A sum of squares for seven Pauli strings on three qubits

Each site has a spin ½ with Pauli matrices X, Y, Z, and a string is a product of these. Enclose the lowest eigenvalue E₀ of
  (a) H = −3Z₁X₂ − 3X₁Z₂ − Z₁Z₂ − 3Z₂X₃ − Z₂Z₃ + 2X₁X₂Z₃ − Z₁Z₂Z₃
  (b) H = Z₁X₂ + X₁Z₂ − Z₁Z₂ − Z₂X₃ − Z₂Z₃ − X₁X₂Z₃ − Z₁Z₂Z₃
  (c) H = −4Z₁X₂ + 4X₁Z₂ + 3Z₁Z₂ + Z₂X₃ + Z₂Z₃ + 3X₁X₂Z₃ + 4Z₁Z₂Z₃

Bounds are rounded outwards (lower ones down, upper ones up). Unless stated otherwise, percentages come from the rounded numbers as printed.

(a) Giving each term its own lowest eigenvalue, E₀ ≥ −14. The aim is to write the energy as a constant plus squares A†A, whose means cannot be negative. In A†A, two strings with real coefficients leave a cross term only if they commute, and a relative factor i reverses that. Take
  A₁ = 2 + 3Z₂X₃ + 12X₁X₂Z₃ + 10iY₂Z₃ + iZ₁Y₃ − iZ₁Y₂Z₃ + 3Y₁Y₂Z₃
    A₁†A₁ = 268 + 12Z₂X₃ + 48X₁X₂Z₃ + 12Y₁Y₂Z₃ + 72X₁Y₂Y₃ − 6Z₁Z₂Z₃ − 18Y₁X₂Y₃ − 240X₁Z₂ − 72Z₁Z₂ − 20Z₁ + 6X₁
  A₂ = 4Z₂X₃ − 13Z₁Z₂Z₃ + 3Z₁ − iY₁ + iY₃ + 9iY₂Z₃ + 9iZ₁Y₃ + X₁X₂ + 4Y₁Y₂
    A₂†A₂ = 375 − 2Z₁Z₂X₃ − 86Z₂Z₃ − 72Z₁Z₂Z₃ + 8X₁Z₂Z₃ − 232Z₁X₂ − 234Z₂X₃ + 8Y₁Y₂Z₃ + 104X₁X₂Z₃ − 6X₁ − 2Y₁Y₃ + 18Z₁ + 18Y₁X₂Y₃ − 72X₁Y₂Y₃ − 8Z₁Z₂
Let W = A₁†A₁ + A₂†A₂, and compare it with the energy term by term:
operator | coefficient in W | in 80H
Z₁X₂ | −232 | −240
X₁Z₂ | −240 | −240
Z₁Z₂ | −72 − 8 = −80 | −80
Z₂X₃ | 12 − 234 = −222 | −240
Z₂Z₃ | −86 | −80
X₁X₂Z₃ | 48 + 104 = 152 | 160
Z₁Z₂Z₃ | −6 − 72 = −78 | −80
Y₁Y₂Z₃ | 12 + 8 = 20 | 0
X₁Y₂Y₃ | 72 − 72 = 0 | 0
Y₁X₂Y₃ | −18 + 18 = 0 | 0
Z₁ | −20 + 18 = −2 | 0
X₁ | 6 − 6 = 0 | 0
Z₁Z₂X₃ | −2 | 0
X₁Z₂Z₃ | 8 | 0
Y₁Y₃ | −2 | 0
1 | 268 + 375 = 643 | 0
So 80H = W − 643 − 8Z₁X₂ − 18Z₂X₃ + 6Z₂Z₃ + 8X₁X₂Z₃ − 2Z₁Z₂Z₃ − 20Y₁Y₂Z₃ + 2Z₁ + 2Z₁Z₂X₃ − 8X₁Z₂Z₃ + 2Y₁Y₃. As ⟨W⟩ ≥ 0 and no string's mean exceeds 1 in size, E₀ ≥ (−643 − 8 − 18 − 6 − 8 − 2 − 20 − 2 − 2 − 8 − 2)/80 = −8.9875.

For an upper bound, take the state (unnormalized, with Z = 1 on ↑):
  7|↑↑↑⟩ + 3|↑↑↓⟩ + 3|↑↓↑⟩ − |↑↓↓⟩ + 4|↓↑↑⟩ + |↓↑↓⟩ − 6|↓↓↑⟩ + 3|↓↓↓⟩ on sites 1, 2 and 3, with ⟨X₁Z₂⟩ = 4/5, ⟨Z₁X₂⟩ = 3/5, ⟨Z₁Z₂⟩ = 38/65, ⟨Z₂X₃⟩ = 46/65, ⟨Z₂Z₃⟩ = 2/13, ⟨X₁X₂Z₃⟩ = −38/65, ⟨Z₁Z₂Z₃⟩ = 22/65
This gives ⟨H⟩ = −3·(3/5) − 3·(4/5) − 38/65 − 3·(46/65) − 2/13 + 2·(−38/65) − 22/65 = −557/65 ≤ −8.5692.

Hence −8.9875 ≤ E₀ ≤ −8.5692, a gap of 4.9% of the trial energy's depth below the spectrum's mean (at 0). Numerically (uncertified) E₀ ≈ −8.5841, so the lower bound has 96% of the slack. Of the unrounded lower bound's slack in the ground state, in shares rounded to add up, the squares in turn hold 2%, 4%, and the leftover terms 94%.

(b) Term by term, E₀ ≥ −7. Take
  A₁ = 6X₁Z₂ + 6Z₁Z₂Z₃ − 2Z₃ + 2iY₁ + 2iY₂ + 5iY₁Z₃ + 5Y₁Y₂ − 2Y₁Y₂Z₃
    A₁†A₁ = 138 − 48Z₁Z₂ + 48X₁X₂ − 60Z₁Z₂Z₃ + 60Z₁X₂ + 60X₁Z₂ − 60X₁X₂Z₃ + 16Y₁Y₂
  A₂ = 6 − 4Z₂X₃ − 4Z₂Z₃ − 3X₁X₂ − Y₁Y₂
    A₂² = 78 − 48Z₂X₃ − 48Z₂Z₃ − 36X₁X₂ − 12Y₁Y₂ − 6Z₁Z₂
Let W = 4A₁†A₁ + 5A₂²:
operator | in W | in 240H
Z₁X₂ | 4·60 = 240 | 240
X₁Z₂ | 4·60 = 240 | 240
Z₁Z₂ | 4·(−48) + 5·(−6) = −222 | −240
Z₂X₃ | 5·(−48) = −240 | −240
Z₂Z₃ | 5·(−48) = −240 | −240
X₁X₂Z₃ | 4·(−60) = −240 | −240
Z₁Z₂Z₃ | 4·(−60) = −240 | −240
X₁X₂ | 4·48 + 5·(−36) = 12 | 0
Y₁Y₂ | 4·16 + 5·(−12) = 4 | 0
1 | 4·138 + 5·78 = 942 | 0
So 240H = W − 942 − 18Z₁Z₂ − 12X₁X₂ − 4Y₁Y₂. Thus E₀ ≥ (−942 − 18 − 12 − 4)/240 = −61/15 ≥ −4.0667.

For an upper bound, take the state:
  6|↑↑↑⟩ + 2|↑↑↓⟩ − |↑↓↑⟩ − |↑↓↓⟩ − |↓↑↑⟩ − |↓↑↓⟩ + 2|↓↓↑⟩ − 2|↓↓↓⟩ on sites 1, 2 and 3, with ⟨X₁Z₂⟩ = ⟨Z₁X₂⟩ = −4/13, ⟨Z₁Z₂⟩ = 11/13, ⟨Z₂X₃⟩ = ⟨Z₂Z₃⟩ = ⟨X₁X₂Z₃⟩ = ⟨Z₁Z₂Z₃⟩ = 8/13
This gives ⟨H⟩ = −4/13 − 4/13 − 11/13 − 8/13 − 8/13 − 8/13 − 8/13 = −51/13 ≤ −3.9230.

Hence −4.0667 ≤ E₀ ≤ −3.9230, a gap of 3.7% of the trial energy's depth below the spectrum's mean (at 0). Numerically E₀ ≈ −3.9539, so the lower bound has 78% of the slack. The squares hold 32%, 15%, and the leftover terms 53%.

(c) Term by term, E₀ ≥ −20. Take
  A₁ = 4 + 6Z₁Z₂Z₃ − 4iY₂Z₃ + iZ₁Y₃ − X₁Z₃
    A₁†A₁ = 70 + 48Z₁Z₂Z₃ − 8X₁Z₃ − 48Z₁X₂ + 12Z₂X₃
  A₂ = X₁Z₂ − Z₁Z₂ + 4Z₂Z₃ + 3X₂ − 3iY₁Z₂Z₃ + 8X₁Z₃
    A₂†A₂ = 100 + 14X₁Z₃ − 2Z₁Z₃ + 16Z₂Z₃ + 64X₁Z₂ − 18Y₁Y₂Z₃ + 48X₁X₂Z₃ + 48Z₁Z₂
Let W = 4A₁†A₁ + 3A₂†A₂:
operator | in W | in 48H
Z₁X₂ | 4·(−48) = −192 | −192
X₁Z₂ | 3·64 = 192 | 192
Z₁Z₂ | 3·48 = 144 | 144
Z₂X₃ | 4·12 = 48 | 48
Z₂Z₃ | 3·16 = 48 | 48
X₁X₂Z₃ | 3·48 = 144 | 144
Z₁Z₂Z₃ | 4·48 = 192 | 192
X₁Z₃ | 4·(−8) + 3·14 = 10 | 0
Z₁Z₃ | 3·(−2) = −6 | 0
Y₁Y₂Z₃ | 3·(−18) = −54 | 0
1 | 4·70 + 3·100 = 580 | 0
So 48H = W − 580 − 10X₁Z₃ + 6Z₁Z₃ + 54Y₁Y₂Z₃. Thus E₀ ≥ (−580 − 10 − 6 − 54)/48 = −325/24 ≥ −13.5417.

For an upper bound, take the state:
  2|↑↑↑⟩ + 6|↑↓↑⟩ − 5|↓↑↑⟩ + 2|↓↓↑⟩ on sites 1, 2 and 3, with ⟨X₁Z₂⟩ = −44/69, ⟨Z₁X₂⟩ = 44/69, ⟨Z₁Z₂⟩ = ⟨Z₁Z₂Z₃⟩ = −53/69, ⟨Z₂X₃⟩ = 0, ⟨Z₂Z₃⟩ = −11/69, ⟨X₁X₂Z₃⟩ = −52/69
This gives ⟨H⟩ = −4·(44/69) + 4·(−44/69) + 3·(−53/69) − 11/69 + 3·(−52/69) + 4·(−53/69) = −890/69 ≤ −12.8985.

Hence −13.5417 ≤ E₀ ≤ −12.8985, a gap of 5.0% of the trial energy's depth below the spectrum's mean (at 0). Numerically E₀ ≈ −12.9999, so the lower bound has 84% of the slack. The squares hold 17%, 17%, and the leftover terms 66%.